Cutting a C₂₁H₁₅ radical with four hexagons into fragments: lower bounds in the Hubbard model

The molecule is C₂₁H₁₅, with the SMILES [CH2]c1c2ccccc2cc2c(-c3ccccc3)cccc12. Its 21 carbons, numbered in that order, have one π orbital each, and the 24 bonds are 1–2–…–17, 18–19–20–21, 2–21, 3–8, 10–21, 11–18 and 12–17. The Hamiltonian is H = −t Σ hᵢⱼ + U Σ nᵢ↑nᵢ↓, where hᵢⱼ = Σσ (c†ᵢσ cⱼσ + h.c.) hops along a bond. Here t = 1 and U = 6, so energies are in units of t.

We bound E₀, the lowest energy of this finite lattice model with 21 π electrons, using interacting pieces of at most six atoms.

Bounds are rounded outwards (lower ones down, upper ones up). Gaps and percentages come from the printed numbers.

From above, the best determinant found gives −7.704 and a matrix-product state of bond dimension 300 gives E₀ ≤ −9.782, with a hopping energy of −18.1. For a lower bound, put xᵢ = nᵢ − 1 and qᵢ = xᵢ²/2. Since Σxᵢ = 0, the on-site terms equal 6Σqᵢ. If H is cut into pieces, E₀ is at least the sum of their lowest eigenvalues, each taken over all electron numbers N and spins S (Anderson's bound).

Start with the stars (an atom and its neighbours). A piece that lies inside a larger one is dropped. Each term is shared equally among those of the 20 pieces that contain it. Like pieces share a row.

piece | how many | N, S | energy ≥
−h₁₂ − (1/2)(h₂₃ + h₂,₂₁) + 6q₁ + 2q₂ + (3/2)(q₃ + q₂₁) | 1 | 4, 1 | −1.1500
−(1/2)(h₂₃ + h₃₄ + h₃₈) + 2(q₂ + q₄) + (3/2)(q₃ + q₈) | 4 | 4, 1 | −0.9086
−(1/2)(h₃₄ + h₄₅) + (3/2)q₃ + 2(q₄ + q₅) | 6 | 3, 1/2 | −0.6500
−(1/2)(h₄₅ + h₅₆) + 2(q₄ + q₅ + q₆) | 6 | 3, 1/2 | −0.6181
−(1/2)(h₈₉ + h₉,₁₀) + (3/2)(q₈ + q₁₀) + 2q₉ | 1 | 3, 1/2 | −0.6813
−(1/2)(h₉,₁₀ + h₁₀,₁₁ + h₁₀,₂₁) + 2q₉ + (3/2)(q₁₀ + q₁₁ + q₂₁) | 2 | 4, 1 | −0.9391

So E₀ ≥ −1.1500 − 4×0.9086 − 6×0.6500 − 6×0.6181 − 0.6813 − 2×0.9391 = −14.9525. The pieces' ground states disagree: ⟨h₁₁,₁₈⟩ is 0.88 in {10, 11, 12, 18} but 1.17 in {11, 18, 19} (the symmetry-averaged trial state has 0.82), and ⟨q₃⟩ is 0.043 in {1, 2, 3, 21} but 0.141 in {2, 3, 4, 8} (the trial state has 0.078). Moving a little of a term to the piece where it contributes the higher energy raises the sum.

The next table tunes the shares, then adds a free-electron piece that spans the whole graph (its minimum is −Σ|one-electron levels|), and then lets overlapping pieces trade terms Sᵢ·Sⱼ, xᵢxⱼ and longer hops that cancel in the sum. A linking piece is a bond that those rings miss, with its neighbours if that makes at most six.

pieces | how many | atoms in each | equal | tuned | free piece | trades | gap/hopping energy | seconds
bonds | 24 | 2 | −26.12 | −25.92 | −21.63 | −21.63 | 65% | 6.0
stars | 20 | 3–4 | −14.96 | −12.36 | −12.36 | −12.25 | 14% | 8.8
connected triples | 34 | 3 | −16.55 | −14.47 | −14.47 | −14.40 | 26% | 16
hexagons with linking pieces | 6 | 4–6 | −12.53 | −11.73 | −11.73 | −11.58 | 9.9% | 21
connected sets of four | 56 | 4 | −16.24 | −11.86 | −11.86 | −11.57 | 9.9% | 92
bonds with all their neighbours | 23 | 4–6 | −14.39 | −11.41 | −11.41 | −11.12 | 7.4% | 67

For the bonds with all their neighbours, the three steps remove 65%, 0% and 6% of the equal shares' gap.

Here is a whole certificate on the hexagons with linking pieces, with the shares from the column “tuned” rounded. A piece's slack is its mean in the trial state less its bound.

piece | copies | N, S | energy ≥ | slack
−h₁₂ − 0.9h₂₃ − 0.8h₂,₂₁ + 6q₁ + 6.2q₂ + 1.2q₃ + 0.3q₂₁ | 1 | 4, 1 | −1.401 | 0.312
−0.1h₂₃ − 0.2h₂,₂₁ − 0.3h₃₈ − (h₈₉ + h₉,₁₀) − 0.4h₁₀,₂₁ − 0.2q₂ + q₃ + 2.8q₈ + 6q₉ + 3q₁₀ + 1.9q₂₁ | 1 | 6, 0 | −1.631 | 0.536
−(h₃₄ + h₄₅ + h₅₆ + h₆₇ + h₇₈) − 0.7h₃₈ + 3.8q₃ + 6(q₄ + q₅ + q₆ + q₇) + 3.2q₈ | 1 | 6, 0 | −2.778 | 0.378
−0.8h₁₀,₁₁ − h₁₁,₁₂ − 0.5(h₁₁,₁₈ + h₁₂,₁₃ + h₁₂,₁₇) + q₁₀ + 6.3q₁₁ + 5.9q₁₂ + 0.4(q₁₃ + q₁₇) + 0.3q₁₈ | 1 | 6, 0 | −1.543 | 0.369
−0.2h₁₀,₁₁ − 0.6h₁₀,₂₁ − 0.5h₁₁,₁₈ − (h₁₈,₁₉ + h₁₉,₂₀ + h₂₀,₂₁) + 2q₁₀ − 0.3q₁₁ + 5.7q₁₈ + 6(q₁₉ + q₂₀) + 3.8q₂₁ | 1 | 6, 0 | −2.110 | 0.302
−0.5(h₁₂,₁₃ + h₁₂,₁₇) − (h₁₃,₁₄ + h₁₄,₁₅ + h₁₅,₁₆ + h₁₆,₁₇) + 0.1q₁₂ + 5.6(q₁₃ + q₁₇) + 6(q₁₄ + q₁₅ + q₁₆) | 1 | 6, 0 | −2.278 | 0.062

So E₀ ≥ −1.401 − 1.631 − 2.778 − 1.543 − 2.110 − 2.278 = −11.741. The slacks add up to 1.959, which is this certificate's gap, and 27% of that lies in the piece on {2, 3, 8, 9, 10, 21}. The best entry in the table of all the cuts gives −11.12 ≤ E₀ ≤ −9.782.